Quantum Max Cut on a graph with 10 vertices and 15 edges

On 10 qubits, hᵢⱼ = (1 − SWAPᵢⱼ)/2 projects on a singlet. Bound the top eigenvalue λ of Σ hᵢⱼ over the 15 edges 1–2, 1–10, 2–3, 3–4, 3–9, 4–5, 4–7, 4–8, 5–6, 6–7, 6–9, 7–8, 8–9, 8–10, 9–10.

Bounds are rounded outwards (lower ones down, upper ones up). Percentages come from the printed bounds, and the share of λ that the matching achieves is rounded down.

Any state's score bounds λ from below. A maximum cut, {1,3,5,7,8,9} | {2,4,6,10}, misses 3–9, 7–8, 8–9, and scores 12/2 as a product state. Singlets on the matching 1–2, 3–4, 5–6, 7–8, 9–10 leave 1/4 on the other edges, and score 5 + 10/4 = 7.5.

From above, a star of d edges has Σh ≤ (d+1)/2, so the positive parts of 2⟨h⟩ − 1 form a fractional matching. Its dual, yᵢ + yⱼ ≥ 1 with y = 1/2 on every vertex, gives λ ≤ (15 + 5)/2 = 10.

Squares of Hermitian operators are nonnegative, and expand by h² = h and {hᵢⱼ, hᵢₖ} = (hᵢⱼ + hᵢₖ − hⱼₖ)/2.
  (3 − 2(h₁,₂ + h₁,₁₀))² = 9 − 6(h₁,₂ + h₁,₁₀) − 2h₂,₁₀, weight 45
  (9 − 5(h₂,₃ + h₃,₉) − 3h₃,₄)² = 81 − 45(h₂,₃ + h₃,₉) − 30h₃,₄ − 7.5(h₂,₄ + h₄,₉) − 12.5h₂,₉, weight 6
  (5 − 2h₃,₄ − 4h₄,₅)² = 25 − 12h₃,₄ − 20h₄,₅ − 4h₃,₅, weight 7
  (4 − 3h₄,₅ − 2h₅,₆)² = 16 − 12h₄,₅ − 9h₅,₆ − 3h₄,₆, weight 10
  (9 − 3h₅,₆ − 5(h₆,₇ + h₆,₉))² = 81 − 30h₅,₆ − 45(h₆,₇ + h₆,₉) − 7.5(h₅,₇ + h₅,₉) − 12.5h₇,₉, weight 6
  (3 − 2(h₄,₇ + h₄,₈ + h₇,₈))² = 9 − 6(h₄,₇ + h₄,₈ + h₇,₈), weight 45
  (3 − 2(h₈,₉ + h₈,₁₀ + h₉,₁₀))² = 9 − 6(h₈,₉ + h₈,₁₀ + h₉,₁₀), weight 45
The weighted sum is ≥ 0, with constant 45×9 + 6×81 + 7×25 + 10×16 + 6×81 + 45×9 + 45×9 = 2522. Dropping non-edges, each coefficient of −h should reach 270:
  1–2: 45×6 = 270
  1–10: 45×6 = 270
  2–3: 6×45 = 270
  3–4: 6×30 + 7×12 = 264, short by 6
  3–9: 6×45 = 270
  4–5: 7×20 + 10×12 = 260, short by 10
  4–7: 45×6 = 270
  4–8: 45×6 = 270
  5–6: 10×9 + 6×30 = 270
  6–7: 6×45 = 270
  6–9: 6×45 = 270
  7–8: 45×6 = 270
  8–9: 45×6 = 270
  8–10: 45×6 = 270
  9–10: 45×6 = 270
Since h ≤ 1, λ ≤ (2522 + 16)/270 = 9.4.

Diagonalization certifies 8.64332 ≤ λ ≤ 8.64333. Measured from the lower end, the stars are 16% off and these squares 8.8%. At level k of a hierarchy, a semidefinite program finds the best sum of squares of degree-k polynomials in Paulis or swaps:
  Pauli level 1 (45 moments): λ ≤ 11.8695, 37% off
  swap level 1 (675 moments, 0.1 s): λ ≤ 8.8329, 2.2% off
  Pauli level 2 (675 moments, 0.3 s): λ ≤ 8.6872, 0.51% off
  swap level 1 plus products of two edges (2257 moments, 5 s): λ ≤ 8.64333, <0.001% off

Uncertified ⟨h⟩ at swap level 1 (in brackets, the top eigenstate): 0.65 (0.61) on 1–2, 0.77 (0.84) on 1–10, 0.73 (0.76) on 2–3, 0.52 (0.43) on 3–4, 0.60 (0.58) on 3–9, 0.77 (0.81) on 4–5, 0.47 (0.54) on 4–7, 0.36 (0.32) on 4–8, 0.60 (0.57) on 5–6, 0.71 (0.77) on 6–7, 0.60 (0.53) on 6–9, 0.58 (0.48) on 7–8, 0.60 (0.75) on 8–9, 0.57 (0.51) on 8–10, 0.30 (0.15) on 9–10. The relaxation puts 7.535 on the 21 pairs within {3…9}, where a total spin ≥ 1/2 allows (7 − 1)(7 + 3)/8 = 7.5. That constraint alone gives 8.8309, closing 1% of the gap.

Total spin 5 scores 0. For each lower total spin S, the top eigenvalue, and its bound from swap level 1 with ⟨hS²⟩ = S(S+1)⟨h⟩ imposed:
  S = 4, irrep [9,1], dimension 10 − 1 = 9: 2.999; bound 3.013
  S = 3, irrep [8,2], dimension 45 − 10 = 35: 5.297; bound 5.503
  S = 2, irrep [7,3], dimension 120 − 45 = 75: 6.994; bound 7.325
  S = 1, irrep [6,4], dimension 210 − 120 = 90: 8.182; bound 8.470
  S = 0, irrep [5,5], dimension 252 − 210 = 42: 8.643; bound 8.792
Only S = 0 has a bound reaching λ.

By the printed squares alone, the matching achieves 7.5/9.4 ≥ 79.7% of λ.